A trapped atom with Weyl spin–orbit coupling

A spin-½ particle in three continuum dimensions has H = ½p² + ½r² + 0.25σ·p + 0.1σ·L, with Pauli matrices σ and ħ = m = 1. Enclose E, the lowest level of total angular momentum J = 1/2.

Bounds, including intermediate ones, are rounded outwards (lower ones down, upper ones up). Relative gaps and percentages come from the printed numbers.

The oscillator states (n, ℓ) in this sector have ℓ = 0 or 1, and energy 2n + ℓ + 3/2. On them σ·L = 0 and −2. The term in σ·p joins (n, 0) to (n, 1), with the squared element 0.0625(n + 3/2), and (n, 1) to (n + 1, 0), with 0.0625(n + 1). The sector is a chain with energies aᵢ and bonds bᵢ from i to i + 1:
i | n, ℓ | aᵢ | bᵢ²
0 | 0, 0 | 1.5 | 0.09375
1 | 0, 1 | 2.3 | 0.0625
2 | 1, 0 | 3.5 | 5/32
3 | 1, 1 | 4.3 | 0.125
4 | 2, 0 | 5.5 | 7/32
5 | 2, 1 | 6.3 | 0.1875
6 | 3, 0 | 7.5 | 9/32

Cutting the chain gives upper bounds. For lower bounds, Cauchy–Schwarz trades each bond b of the tail for shifts −w and −b²/w of its two sites. If the tail then stays above ε, there are at most as many levels below ε as negative pivots dᵢ = aᵢ − ε − bᵢ²/dᵢ₊₁.

Keep 3 sites, with w alternating between 0.055 and 0.032 from b₂ on. Site 3 becomes 4.3 − 0.032 − (5/32)/0.055 ≥ 1.427090, and site 4 becomes 5.5 − 0.055 − 0.125/0.032 ≥ 1.538750. Every two sites these rise by 0.86 and 0.047. At ε = 1.393040:
  d₂ = 2.10696 − 0.055 ≈ 2.05196
  d₁ = 0.90696 − 0.0625/2.05196 ≈ 0.8765013
  d₀ = 0.10696 − 0.09375/0.8765013 ≈ 0.00000066
With no negative pivots, E ≥ 1.393040. The plain cut at ε = 1.393127 has
  d₂ = 2.106873
  d₁ = 0.906873 − 0.0625/2.106873 ≈ 0.8772082
  d₀ = 0.106873 − 0.09375/0.8772082 ≈ −0.00000015
With one negative pivot, E ≤ 1.393127.

Keep 5 sites, with w alternating between 0.045 and 0.032 from b₄ on. Site 5 becomes 6.3 − 0.032 − (7/32)/0.045 ≥ 1.406888888, and site 6 becomes 7.5 − 0.045 − 0.1875/0.032 ≥ 1.595625000. Every two sites these rise by 0.61 and 0.047. At ε = 1.393041676:
  d₄ = 4.106958324 − 0.045 ≈ 4.061958
  d₃ = 2.906958324 − 0.125/4.061958 ≈ 2.87618499
  d₂ = 2.106958324 − (5/32)/2.87618499 ≈ 2.0526328893
  d₁ = 0.906958324 − 0.0625/2.0526328893 ≈ 0.87650962549
  d₀ = 0.106958324 − 0.09375/0.87650962549 ≈ 0.00000000058
With no negative pivots, E ≥ 1.393041676. The plain cut at ε = 1.393041687 has
  d₄ = 4.106958313
  d₃ = 2.906958313 − 0.125/4.106958 ≈ 2.87652216
  d₂ = 2.106958313 − (5/32)/2.87652216 ≈ 2.052639246
  d₁ = 0.906958313 − 0.0625/2.052639246 ≈ 0.8765097088
  d₀ = 0.106958313 − 0.09375/0.8765097088 ≈ −0.00000000025
With one negative pivot, E ≤ 1.393041687.

In exact arithmetic, with gaps relative to the oscillator energy 1:
sites | first w | lower | upper | relative gap | seconds
1 | 0.11 | 1.38 | 1.51 | 0.13 | 0.03
2 | 0.032 | 1.3928 | 1.3963 | 0.0035 | 0.04
3 | 0.055 | 1.393040 | 1.393127 | 8.7e-5 | 0.03
4 | 0.032 | 1.39304163 | 1.39304261 | 9.8e-7 | 0.04
5 | 0.045 | 1.393041676 | 1.393041687 | 1.1e-8 | 0.04

The eigenstate's weights on sites 0 to 4 are about 0.8898, 0.1085, 0.0016, 3.0e-5 and 2.3e-7 (uncertified). Second-order perturbation theory from site 0 gives 1.5 − 0.09375/0.8 ≈ 1.3828, which is below the best lower bound by 1.0% of 1.

The lowest level at four values of J:
J | without σ·p | lower | upper
1/2 | 1.5 | 1.39304 | 1.39305
3/2 | 2.6 | 2.39780 | 2.39781
5/2 | 3.7 | 3.38258 | 3.38259
7/2 | 4.8 | 4.34918 | 4.34919
Of these, J = 1/2 is the lowest.